A sum of squares for three coupled anharmonic coordinates

(a) A particle in three dimensions has H = −∇² + V with V = 2x⁴ + x²z²/4 + 2y⁴ + y²z²/4 + 9z⁴ (ħ²/2m = 1). E₀ is its lowest energy. Enclose E₀ between a sum of squares and a Gaussian.
(b) As in (a), with V = 2x⁴ + 9x²z² + 2y⁴ + y²z²/4 + 9z⁴.

Bounds are rounded outwards (lower ones down, upper ones up). Gaps and percentages come from the rounded numbers as printed.

(a) For any real vector field W, H = ΣAᵢ†Aᵢ + U with Aᵢ = ∂ᵢ + Wᵢ and U = V + div W − |W|². So E₀ ≥ min U.

W = (3x/2, 3y/2, 3z/2) has div W = 9/2 and |W|² = 9x²/4 + 9y²/4 + 9z²/4, so
  U = 2x⁴ + x²z²/4 + 2y⁴ + y²z²/4 + 9z⁴ − 9x²/4 − 9y²/4 − 9z²/4 + 9/2
    = 2(x² + z²/16 − 9/16)² + 2(y² + z²/16 − 9/16)² + (575/64)(z² − 63/575)² + 7191/2300
and E₀ ≥ 7191/2300 > 3.12.

W = (4x/3, 4y/3, 2z) has div W = 14/3 and |W|² = 16x²/9 + 16y²/9 + 4z², so
  U = 2x⁴ + x²z²/4 + 2y⁴ + y²z²/4 + 9z⁴ − 16x²/9 − 16y²/9 − 4z² + 14/3
    = 2(x² + z²/16 − 4/9)² + 2(y² + z²/16 − 4/9)² + (575/64)(z² − 1088/5175)² + 6002/1725
and E₀ ≥ 6002/1725 > 3.47.

Upper bound. Let ψ² be Gaussian with variances (α, β, δ) and mean 0, so that its kinetic energy is 1/(4α) + 1/(4β) + 1/(4δ). Here ⟨V⟩ = 6α² + αδ/4 + 6β² + βδ/4 + 27δ². With α = 1/4, β = 1/4 and δ = 1/6, E₀ ≤ (1 + 1 + 3/2) + (3/8 + 1/96 + 3/8 + 1/96 + 3/4) = 241/48 < 5.03.

So 3.47 ≤ E₀ ≤ 5.03, a gap of 32% of the zero-point energy. Numerically (uncertified) E₀ ≈ 4.902. On the same scale the lower bounds 3.12 and 3.47 miss it by 36% and 29%, and the upper by 2.6%.

(b) W = (3x/2, 3y/2, 3z/2) has div W = 9/2 and |W|² = 9x²/4 + 9y²/4 + 9z²/4, so
  U = 2x⁴ + 9x²z² + 2y⁴ + y²z²/4 + 9z⁴ − 9x²/4 − 9y²/4 − 9z²/4 + 9/2
    = 2(x² + 3z²/2 − 9/16)² + 2(y² − 3z²/16 − 9/16)² + (567/128)(z² + 5/63)² + 3x²z² + y²z² + 2873/896
and E₀ ≥ 2873/896 > 3.20.

W = (5x/3, 4y/3, 7z/3) has div W = 16/3 and |W|² = 25x²/9 + 16y²/9 + 49z²/9, so
  U = 2x⁴ + 9x²z² + 2y⁴ + y²z²/4 + 9z⁴ − 25x²/9 − 16y²/9 − 49z²/9 + 16/3
    = 2(x² + 2z² − 25/36)² + 2(y² − z²/16 − 4/9)² + 127z⁴/128 + x²z² + y²z²/2 + 2575/648
and E₀ ≥ 2575/648 > 3.97.

Upper bound. Here ⟨V⟩ = 6α² + 9αδ + 6β² + βδ/4 + 27δ². With α = 1/4, β = 1/4 and δ = 1/6, E₀ ≤ (1 + 1 + 3/2) + (3/8 + 3/8 + 3/8 + 1/96 + 3/4) = 517/96 < 5.39.

So 3.97 ≤ E₀ ≤ 5.39, a gap of 27% of the zero-point energy. Numerically (uncertified) E₀ ≈ 5.270. On the same scale the lower bounds 3.20 and 3.97 miss it by 39% and 25%, and the upper by 2.3%.